Certified bond orders and spin densities of a six-site cluster with seven bonds in the Hubbard model

The six sites have one orbital each, and the seven bonds are 1–2, 3–4, 5–6, 1–3, 1–4, 1–5 and 1–6. The Hamiltonian is H = −t Σ hᵢⱼ + U Σ nᵢ↑nᵢ↓, where hᵢⱼ = Σσ (c†ᵢσ cⱼσ + h.c.) hops along a bond. Here t = 1 and U = 4, so energies are in units of t.

Consider the lowest state of this finite lattice model with three electrons and total spin S = Sᶻ = 1/2, or the equal mixture if there are several. We bound its expectation values of 11 local operators X, such as h₃₄, Sᶻ₃, n₂↑n₂↓ and S₁·S₃. A bond's order is ⟨hᵢⱼ⟩/2.

Bounds are rounded outwards (lower ones down, upper ones up, after a tiny safety margin that can shift even round values). Ratios and percentages come from the printed numbers.

The one-electron levels are −2.709, −1, −0.194, 1 (twice) and 1.903, so three free electrons leave an open shell, with one in the orbital at −1. Site by site, the frontier orbital is (0, 0, 0.50, 0.50, −0.50, −0.50) at −1. A numerical eigenvector of spin 1/2 over 90 determinants shows that the lowest doublet has ⟨H⟩ ≤ −5.4141, against −5.0569 for the best determinant found, a correlation energy of 0.3572. So that doublet's ⟨X⟩ lies between the least and greatest values over all moments that obey its ceiling on ⟨H⟩, make ⟨A†B⟩ a positive semidefinite matrix, and have ⟨A†Z⟩ = 0 for Z = Σnᵢ − 3 and the total Sᶻ − 1/2 and S⁺. Operators that lead to an impossible sector are set to annihilate the state. They are also invariant under the eight permutations of the sites that preserve H. A and B run over 1, cᵢσ, nᵢ, nᵢ↑nᵢ↓, cᵢ↑cᵢ↓ and the spins Sᵢ and the families below, together with adjoints, spin-rotated images and i ↔ j.

level | added | moments | ⟨H⟩ ≥ | room under the ceiling | room/correlation energy | seconds for all X
1 | nᵢ↓cᵢ↑ on the 6 sites | 94 | −5.6348 | 0.2207 | 62% | 0.9
2 | Sᶻᵢcⱼ↑ + S⁻ᵢcⱼ↓ on the 7 bonds | 174 | −5.4564 | 0.0423 | 12% | 1.7
3 | Sᶻᵢcₖ↑ + S⁻ᵢcₖ↓ on the 8 pairs i, k two bonds apart; c†c and cc on all 15 pairs (the D, Q and G conditions) | 394 | −5.4144 | 0.0003 | 0.084% | 15
4 | stationarity conditions, ⟨[H, A†B]⟩ = 0, true of any eigenstate, for A and B of the form cᵢ↑ or nᵢ↓cᵢ↑ | 400 | −5.4143 | 0.0002 | 0.056% | 18

Each end of each interval on ⟨X⟩ has its own verified certificate.

X | free electrons | level 1 | level 2 | level 3 | level 4 | symmetry-averaged trial state
h₁₂ | 0.589 | [0.17, 1.06] | [0.48, 0.89] | [0.6722, 0.7062] | [0.6889, 0.6894] | 0.6892
h₁₃ | 0.934 | [0.64, 0.93] | [0.763, 0.887] | [0.8266, 0.8371] | [0.8317, 0.8321] | 0.8319
h₃₄ | 1.046 | [0.89, 1.18] | [0.941, 1.079] | [1.0089, 1.0210] | [1.0149, 1.0153] | 1.0151
h₃₄ − h₁₂ | 0.457 | [−0.13, 0.94] | [0.07, 0.58] | [0.3045, 0.3470] | [0.3257, 0.3262] | 0.3259
Sᶻ₁ | 0.000 | [−0.18, 0.19] | [−0.061, 0.031] | [−0.0336, −0.0273] | [−0.0307, −0.0304] | −0.0305
Sᶻ₂ | 0.000 | [−0.14, 0.23] | [−0.077, 0.084] | [−0.0209, −0.0165] | [−0.0187, −0.0184] | −0.0186
Sᶻ₃ | 0.125 | [0.050, 0.175] | [0.103, 0.151] | [0.1364, 0.1381] | [0.1372, 0.1374] | 0.1373
n₁↑n₁↓ | 0.159 | [−0.001, 0.153] | [0.039, 0.113] | [0.0702, 0.0766] | [0.0733, 0.0735] | 0.0734
n₂↑n₂↓ | 0.003 | [−0.001, 0.054] | [−0.001, 0.015] | [0.0012, 0.0023] | [0.0017, 0.0018] | 0.0017
S₁·S₂ | −0.033 | [−0.40, 0.40] | [−0.106, −0.009] | [−0.0494, −0.0425] | [−0.0460, −0.0457] | −0.0459
S₁·S₃ | −0.082 | [−0.24, 0.03] | [−0.125, −0.071] | [−0.1045, −0.1003] | [−0.1026, −0.1023] | −0.1024

Level 2 proves that ⟨h₃₄⟩ > ⟨h₁₂⟩. Level 3 proves that the interaction lowers ⟨S₁·S₃⟩ and that the spin density on site 1 is negative. Subtracting level 4's intervals of h₃₄ and h₁₂ would give [0.3255, 0.3264], 1.80 times as wide as bounding the difference itself.

A worse trial state raises the ceiling. At level 3 the interval for h₁₂ then grows like this:

ceiling raised by | room | interval | width/√room
0 | 0.0003 | [0.6722, 0.7062] | 2.0
0.0003 | 0.0006 | [0.6651, 0.7131] | 2.0
0.0009 | 0.0012 | [0.6549, 0.7230] | 2.0
0.004 | 0.0043 | [0.6238, 0.7526] | 2.0

From the first row to the third, the width goes as the room to the power 0.50, near the ½ expected if the least energy at fixed ⟨X⟩ is quadratic in ⟨X⟩.